Replacing the long-range repulsion in a C₁₂H₁₂ hydrocarbon with one square by a short-range lower bound

The molecule is C₁₂H₁₂, with the SMILES C=CC(C=C)=CC1=CC(C=C)=C1. Its 12 carbons, numbered in that order, have one π orbital each, and the 12 bonds are 1–2–3–4–5, 6–7–8–9–10–11, 3–6, 7–12 and 9–12. The Hamiltonian is H = −Σ tᵢⱼhᵢⱼ + U Σ nᵢ↑nᵢ↓ + Σ Vᵢⱼ(nᵢ − 1)(nⱼ − 1), where hᵢⱼ = Σσ (c†ᵢσ cⱼσ + h.c.) hops along a bond. The hopping tᵢⱼ is 2.6 eV on 1–2, 3–6, 4–5 and 10–11, 2.2 eV on 2–3, 3–4, 6–7 and 9–10, and 2.4 eV on the other bonds, with U = 11.26 eV. The geometry is idealized as flat, with bonds of 1.4 Å, regular rings, radial bonds from the rings and 120° angles in the chains; 1–2–3–4, 6–3–4–5, 2–3–6–7, 3–6–7–8 and 12–9–10–11 are trans. The last sum has each pair of atoms once. At r Å apart, Vᵢⱼ is Ohno's form U/√(1 + (Ur/14.4)²) rounded to 0.01 eV, which at the shortest distances gives 7.59 eV at 1.40 Å, 6.11 eV at 1.98 Å and 5.25 eV at 2.425 Å.

E₀ is the lowest energy of this finite Pariser–Parr–Pople model with 12 π electrons. How much of the repulsion can a short-range model keep, while staying below it as an operator?

Bounds are rounded outwards (lower ones down, upper ones up), and the uniform repulsion W is rounded down. Errors come from the printed numbers.

Up to one-body terms the repulsion is ½Σᵢⱼ Vᵢⱼnᵢnⱼ, with Vᵢᵢ = U. Some of its rows are:
atom 1: 11.26, 7.59, 5.25, 3.67, 3.28, 4.68, 3.28, 2.65, 2.28, 1.87, 1.70, 2.65
atom 2: 7.59, 11.26, 7.59, 5.25, 4.68, 5.25, 3.67, 2.79, 2.50, 2.03, 1.79, 3.08
atom 3: 5.25, 7.59, 11.26, 7.59, 5.25, 7.59, 5.25, 3.60, 3.24, 2.50, 2.13, 4.30
atom 4: 3.67, 5.25, 7.59, 11.26, 7.59, 5.25, 4.68, 3.30, 3.31, 2.61, 2.15, 4.70
atom 5: 3.28, 4.68, 5.25, 7.59, 11.26, 3.67, 3.28, 2.52, 2.57, 2.15, 1.81, 3.38
atom 6: 4.68, 5.25, 7.59, 5.25, 3.67, 11.26, 7.59, 4.99, 3.98, 2.91, 2.50, 4.99

Put xᵢ = nᵢ − 1, so that Σxᵢ = 0; all eigenvalues below are on such neutral vectors. If V − W is positive semidefinite on them, dropping ½x·(V − W)x can only lower the energy. This is Onsager's argument, and it leaves the repulsion W and a one-body potential. The simpler model's ground state, tried in the full H, also gives an upper bound. A uniform on-site W can be as large as V's least eigenvalue, 1.776 eV, whose charge pattern is (0.12, −0.22, 0.40, −0.19, 0.10, −0.37, 0.49, −0.31, 0.36, −0.17, 0.09, −0.30). With W = 1.77 eV, the dropped term's mean in H's numerical ground state is spread over V's eigenvectors as follows.

eigenvalue v | ⟨x²⟩ along it | ½(v − 1.77)⟨x²⟩
1.776 | 0.6097 | 0.002
1.950 | 0.5886 | 0.053
2.602 | 0.4958 | 0.206
3.298 | 0.6220 | 0.475
3.798 | 0.5093 | 0.516
4.595 | 0.3752 | 0.530
5.371 | 0.3459 | 0.623
7.056 | 0.1910 | 0.505
10.766 | 0.0737 | 0.332
12.445 | 0.0988 | 0.527
22.366 | 0.0379 | 0.390

A small semidefinite program then chooses, for each of three ranges, a W that is positive semidefinite on neutral vectors and makes that mean nearly least, and V − W ⪰ 0 is checked exactly after rounding. The longest-ranged W is not shown. The table has each entry where some W isn't 0.

atom or pair | V | W on-site | W up to one bond
1 | 11.26 | 5.09 | 5.93
2 | 11.26 | 0.67 | 4.59
3 | 11.26 | 1.02 | 3.68
4 | 11.26 | 1.47 | 2.84
5 | 11.26 | 4.96 | 5.32
6 | 11.26 | 2.67 | 3.77
7 | 11.26 | 0.07 | 3.82
8 | 11.26 | 3.00 | 4.46
9 | 11.26 | 0.27 | 3.46
10 | 11.26 | 2.03 | 4.60
11 | 11.26 | 4.30 | 6.03
12 | 11.26 | 3.58 | 3.85
1–2 | 7.59 | 0 | 1.83
2–3 | 7.59 | 0 | 1.25
3–4 | 7.59 | 0 | 0.89
3–6 | 7.59 | 0 | 0.80
4–5 | 7.59 | 0 | 0.76
6–7 | 7.59 | 0 | 1.25
7–8 | 7.59 | 0 | 1.06
7–12 | 7.59 | 0 | 0.98
8–9 | 7.59 | 0 | 1.05
9–10 | 7.59 | 0 | 1.17
9–12 | 7.59 | 0 | 0.80
10–11 | 7.59 | 0 | 1.94

Each interacting model's energy is certified by Barta's inequality in Lieb's cone of spin-reflection-positive states, in about 9.1 s. The best determinant found, which breaks spin symmetry with |n↑ − n↓| up to 0.66, gives −23.474 eV, which is 1.520 eV above the last row's upper bound. Errors are measured from that bound, as shares of this correlation energy.

W | largest eigenvalue of V − W | dropped term's mean in H's state | Σ⟨nᵢ↑nᵢ↓⟩ in the simpler model | E₀ ≥ | E₀ ≤ | lower bound's error
none (Hartree) | 22.37 | 7.653 | degenerate | −34.649 | – | 635%
uniform on-site | 20.60 | 4.159 | 2.46 | −29.967 | −23.893 | 327%
on-site | 20.21 | 3.028 | 2.31 | −28.700 | −24.061 | 244%
up to one bond | 15.72 | 1.370 | 2.14 | −26.538 | −24.769 | 102%
up to two bonds | 11.11 | 0.727 | 2.06 | −25.801 | −24.899 | 53%
all of V | 0.00 | 0.000 | 1.97 | −24.995 | −24.994 | –

Cutting V off in the fluctuations x, while keeping the one-body potential, isn't safe. Taking U alone or U and the bonds' Vᵢⱼ as W leaves least eigenvalues of −9.48 and −10.99 eV in V − W, and gives energies of about −14.812 and −36.217 eV, the first of which is above E₀.